How low can the lattice energy of rigid-ion Ag₂BeF₄ be, over all crystal structures?

Ions are modelled as classical hard spheres with central point charges: Ag⁺ of radius 1.15 Å, Be²⁺ of radius 0.35 Å and F⁻ of radius 1.35 Å. Two ions that don't overlap have the energy Z_i Z_j/r, with r in Å, so the unit is e²/(4πε₀ Å), about 14.4 eV. The radii only define a model, which needn't reproduce a real compound. Bound E₀, the infimum of the Ewald energy per formula unit over all periodic arrangements with the composition Ag₂BeF₄, at any density and with any cell.

Bounds are rounded outwards (lower ones down, upper ones up), and the separate crystals' energies up. Gaps come from the printed bounds, as does the final percentage saved, which is rounded up.

Onsager spreads each charge over its ion's surface. By Newton's theorem no pair energy changes, and the total with the self-energies Z²/(2R) is a nonnegative field energy. So E₀ ≥ −(2/1.15 + 4/0.35 + 4/1.35)/2 ≈ −(1.7391 + 11.4286 + 2.963)/2 ≥ −8.07. Shells of like sign may overlap, since that only lowers their repulsion. So the cations' shells can grow by δ if the anions' shrink by δ. The best δ solves 2/(1.15 + δ)² + 4/(0.35 + δ)² = 4/(1.35 − δ)², and δ = 0.53 gives E₀ ≥ −(2/1.68 + 4/0.88 + 4/0.82)/2 ≈ −(1.1905 + 4.5455 + 4.878)/2 ≥ −5.31.

The contact distances are Ag–Ag 2.3, Ag–Be 1.5, Ag–F 2.5, Be–Be 0.7, Be–F 1.7, F–F 2.7, and the radius ratios are 0.85 and 0.26. Each structure type (or its antitype) below has its free parameters tuned within a range and is shrunk until ions touch. Only the nearest shells are listed.
type | F around Ag | F around Be | touching, to 0.5% | volume (Å³) | E, at most
K₂NiF₄ (c/a = 3.16) | 5 at 2.50–2.51, 4 at 2.72 | 6 at 1.91, 16 at 4.27–4.28 | Ag–F, F–F | 88.2 | −3.929
spinel | 6 at 2.50, 6 at 4.00 | 4 at 1.79, 12 at 3.86 | Ag–F | 104 | −3.878
The first is I4/mmm with a = 3.824 and c/a = 3.155, Ag at (0, 0, 0.366), Be at (0, 0, 0), F at (0, 1/2, 0) and (0, 0, 0.158). Separate crystals, 2 AgF (CsCl type, −0.705 each) + BeF₂ (ideal cristobalite type, −2.619), give −4.029, which is lower.
The K₂NiF₄ type lies 1.381 above the better smearing bound. Overlapping shells account (from unrounded values) for under 0.1% (Ag–Ag), and field energy for the rest.

More generally, replace each pair energy by a smooth h_ij(r) that is no larger beyond contact. If the matrix of Fourier transforms ĥ_ij(k) is positive semidefinite, the sum of h over all pairs and self-pairs is a sum of squares over k, so E₀ ≥ −[2h_AgAg(0) + h_BeBe(0) + 4h_FF(0)]/2. A semidefinite program takes h_ij as a Gaussian-smoothed pair energy plus a polynomial in r² times a Gaussian, and interval arithmetic verifies it. Its dual is the relaxed optimum, a set of neighbour shells (uncertified, and counted only above 0.02 neighbours) that no crystal need have. Gaps are relative to the best lattice energy found.
method | F touching Ag | F touching Be | h_AgAg(0), h_BeBe(0), h_FF(0) | lower bound | gap | seconds (per Gaussian width)
ionic radii | – | – | 0.870, 11.429, 0.741 | −8.07 | 100% | –
shifted radii | – | – | 0.595, 4.545, 1.220 | −5.31 | 32% | –
degree 3 | 3.39 | 8.88 | 0.5092, 3.3857, 1.1963 | −4.595 | 14% | 0.6
degree 7 | 3.25 | 7.94 | 0.493, 3.270, 1.167 | −4.462 | 11% | 1.2
degree 15 | 3.35 | 7.81 | 0.4918, 3.2576, 1.1643 | −4.450 | 10% | 1.9
degree 23 | 3.35 | 7.81 | 0.492, 3.258, 1.164 | −4.449 | 10% | 5.7
So −4.449 ≤ E₀ ≤ −4.029.

nearest shells | relaxed optimum | K₂NiF₄ type
Ag around Ag | 4.55 at 4.35, 14.7 at 7.60 | 1 at 3.23, 4 at 3.82
Be around Ag | 2.69 at 3.56, 6.35 at 5.61 | 4 at 3.15, 1 at 4.42
F around Ag | 3.35 at 2.50, 6.29 at 4.15 | 5 at 2.50–2.51, 4 at 2.72
Be around Be | 9.61 at 2.80, 3.25 at 3.38 | 4 at 3.82, 4 at 5.41
F around Be | 7.81 at 1.70, 23.8 at 3.31 | 6 at 1.91, 16 at 4.27–4.28
F around F | 12.6 at 2.70, 11.4 at 4.16 | 6 at 2.70, 2 at 3.50
Without the hard cores between like charges, the bound falls to −4.748, and the optimum has F–F pairs at 2.15.

So forming Ag₂BeF₄ from the separate crystals above can save at most 11% of their lattice energy.